Low levels of a sum of two powers in two dimensions, bounded by tangent power laws

In the continuum in two dimensions, H = −∇² + V(r) (ħ = 1, mass ½), with V(r) = r − 4/√r. A level (n,ℓ) has n radial nodes and angular momentum ℓ. Bound (0,0), (0,1), (0,2), (1,1), (0,3), (2,0), (2,1), (1,3) and (3,0), with errors relative to each level's kinetic energy.

Bounds are rounded outwards (lower ones down, upper ones up). Errors and gaps come from the printed numbers.

Here V′ = 2/r^(3/2) + 1 is positive, and V″ = −3/r^(5/2). If V is a convex function of h(r), each tangent c + a h lies below V and bounds every level from below, by min–max. Concavity gives upper bounds. Any contact radius t is valid. The tables round the best t, and give the tangent's a and c, the level in the potential a h, and the bound that results. Errors are measured from the middle of the node count's intervals, in the last table.

For h = −1/r, rV″ + 2V′ = 1/r^(3/2) + 2 is positive, so V is convex in h. Then a = 2√t + t² and c = 2t − 2/√t. The Coulomb levels give E ≥ c − 0.25a²/N², with N = n + ℓ + 0.5. This is best where t³V′ = 2t^(3/2) + t³ equals 2N².
level | N | t | a | c | level of a h | lower | error
(0,0) | 0.5 | 0.37 | 1.3535 | −2.548 | −1.832 | −4.38 | 56%
(0,1) | 1.5 | 1.22 | 3.697 | 0.629 | −1.519 | −0.89 | 28%
(0,2) | 2.5 | 1.93 | 6.503 | 2.420 | −1.692 | 0.72 | 20%
(1,1) | 2.5 | 1.93 | 6.503 | 2.420 | −1.692 | 0.72 | 54%
(0,3) | 3.5 | 2.5 | 9.412 | 3.735 | −1.808 | 1.92 | 16%
(2,0) | 2.5 | 1.93 | 6.503 | 2.420 | −1.692 | 0.72 | 79%
(2,1) | 3.5 | 2.5 | 9.412 | 3.735 | −1.808 | 1.92 | 65%
(1,3) | 4.5 | 3.1 | 13.131 | 5.064 | −2.129 | 2.93 | 36%
(3,0) | 3.5 | 2.5 | 9.412 | 3.735 | −1.808 | 1.92 | 83%

For h = r², rV″ − V′ = −5/r^(3/2) − 1 is negative, so V is concave in h. Then a = 1/t^(5/2) + 0.5/t and c = 0.5t − 5/√t. The oscillator gives E ≤ c + M√a, with M = 4n + 2ℓ + 2. This is best where t³V′ = 2t^(3/2) + t³ equals 0.5M².
level | M | t | a | c | level of a h | upper | error
(0,0) | 2 | 0.81 | 2.311 | −5.151 | 3.040 | −2.11 | 70%
(0,1) | 4 | 1.59 | 0.62816 | −3.170258 | 3.170262 | 0.01 | 28%
(0,2) | 6 | 2.2 | 0.3666 | −2.271 | 3.633 | 1.37 | 16%
(1,1) | 8 | 2.8 | 0.2548 | −1.5881 | 4.0382 | 2.46 | 33%
(0,3) | 8 | 2.8 | 0.2548 | −1.5881 | 4.0382 | 2.46 | 11%
(2,0) | 10 | 3.4 | 0.19397 | −1.012 | 4.404 | 3.40 | 43%
(2,1) | 12 | 3.8 | 0.167105 | −0.6649 | 4.9054 | 4.25 | 33%
(1,3) | 12 | 3.8 | 0.167105 | −0.6649 | 4.9054 | 4.25 | 19%
(3,0) | 14 | 4.3 | 0.14236 | −0.261 | 5.282 | 5.03 | 38%

For h = −1/√r, rV″ + 3V′/2 = 1.5 is positive, so V is convex in h. Then a = 4 + 2t^(3/2) and c = 3t. By scaling, E ≥ c + ε a^(4/3), where ε is a node-count bound for −∇² − 1/√r.
level | ε | t | a | c | level of a h | lower | error
(0,0) | −0.64566 | 0.48 | 4.665 | 1.440 | −5.033 | −3.60 | 12%
(0,1) | −0.34284 | 1.31 | 6.999 | 3.930 | −4.590 | −0.66 | 14%
(0,2) | −0.24888 | 2 | 9.657 | 6.000 | −5.118 | 0.88 | 12%
(1,1) | −0.23291 | 2.2 | 10.526 | 6.600 | −5.373 | 1.22 | 29%
(0,3) | −0.2006 | 2.6 | 12.385 | 7.800 | −5.748 | 2.05 | 9.7%
(2,0) | −0.21592 | 2.4 | 11.436 | 7.200 | −5.563 | 1.63 | 38%
(2,1) | −0.18225 | 2.9 | 13.877 | 8.700 | −6.078 | 2.62 | 36%
(1,3) | −0.16458 | 3.3 | 15.99 | 9.900 | −6.630 | 3.27 | 22%
(3,0) | −0.17238 | 3.1 | 14.916 | 9.300 | −6.329 | 2.97 | 42%

For h = r, V″ = −3/r^(5/2) is negative, so V is concave in h. Then a = 2/t^(3/2) + 1 and c = −6/√t. By scaling, E ≤ c + ε a^(2/3), where ε is a node-count bound for −∇² + r.
level | ε | t | a | c | level of a h | upper | error
(0,0) | 1.7373 | 0.71 | 4.343 | −7.121 | 4.625 | −2.49 | 49%
(0,1) | 2.8721 | 1.5 | 2.089 | −4.899 | 4.693 | −0.20 | 15%
(0,2) | 3.8176 | 2.2 | 1.6129 | −4.045 | 5.250 | 1.21 | 6.9%
(1,1) | 4.4931 | 2.6 | 1.477 | −3.721 | 5.827 | 2.11 | 16%
(0,3) | 4.6582 | 2.8 | 1.42687 | −3.5857 | 5.9039 | 2.319 | 3.8%
(2,0) | 5.1698 | 3.1 | 1.3664 | −3.408 | 6.366 | 2.96 | 23%
(2,1) | 5.8672 | 3.6 | 1.2928 | −3.162 | 6.963 | 3.81 | 14%
(1,3) | 5.9858 | 3.7 | 1.281 | −3.119 | 7.060 | 3.95 | 6.7%
(3,0) | 6.4741 | 4 | 1.250 | −3.000 | 7.513 | 4.52 | 18%

A validated node count gives the true levels. They are shown with the gap between the best bounds above, the uncertified kinetic energy and mean radius, and the local power 1 + rV″/V′ there:
level | E between | envelope gap | ⟨T⟩ | ⟨r⟩ | power
(0,0) | −3.376 and −3.375 | 62% | 1.80 | 0.674 | −0.17
(0,1) | −0.440 and −0.439 | 28% | 1.62 | 1.48 | 0.21
(0,2) | 1.086 and 1.087 | 18% | 1.79 | 2.15 | 0.42
(1,1) | 1.790 and 1.791 | 45% | 2.00 | 2.59 | 0.51
(0,3) | 2.2429 and 2.2430 | 14% | 1.99 | 2.74 | 0.54
(2,0) | 2.462 and 2.463 | 60% | 2.20 | 3.02 | 0.59
(2,1) | 3.475 and 3.476 | 50% | 2.38 | 3.54 | 0.65
(1,3) | 3.790 and 3.791 | 28% | 2.39 | 3.65 | 0.67
(3,0) | 4.060 and 4.061 | 60% | 2.57 | 3.93 | 0.69

Of the eight steps between these levels in order of energy, the envelopes prove (0,0) < (0,1), (0,1) < (0,2) and (0,2) < (1,1).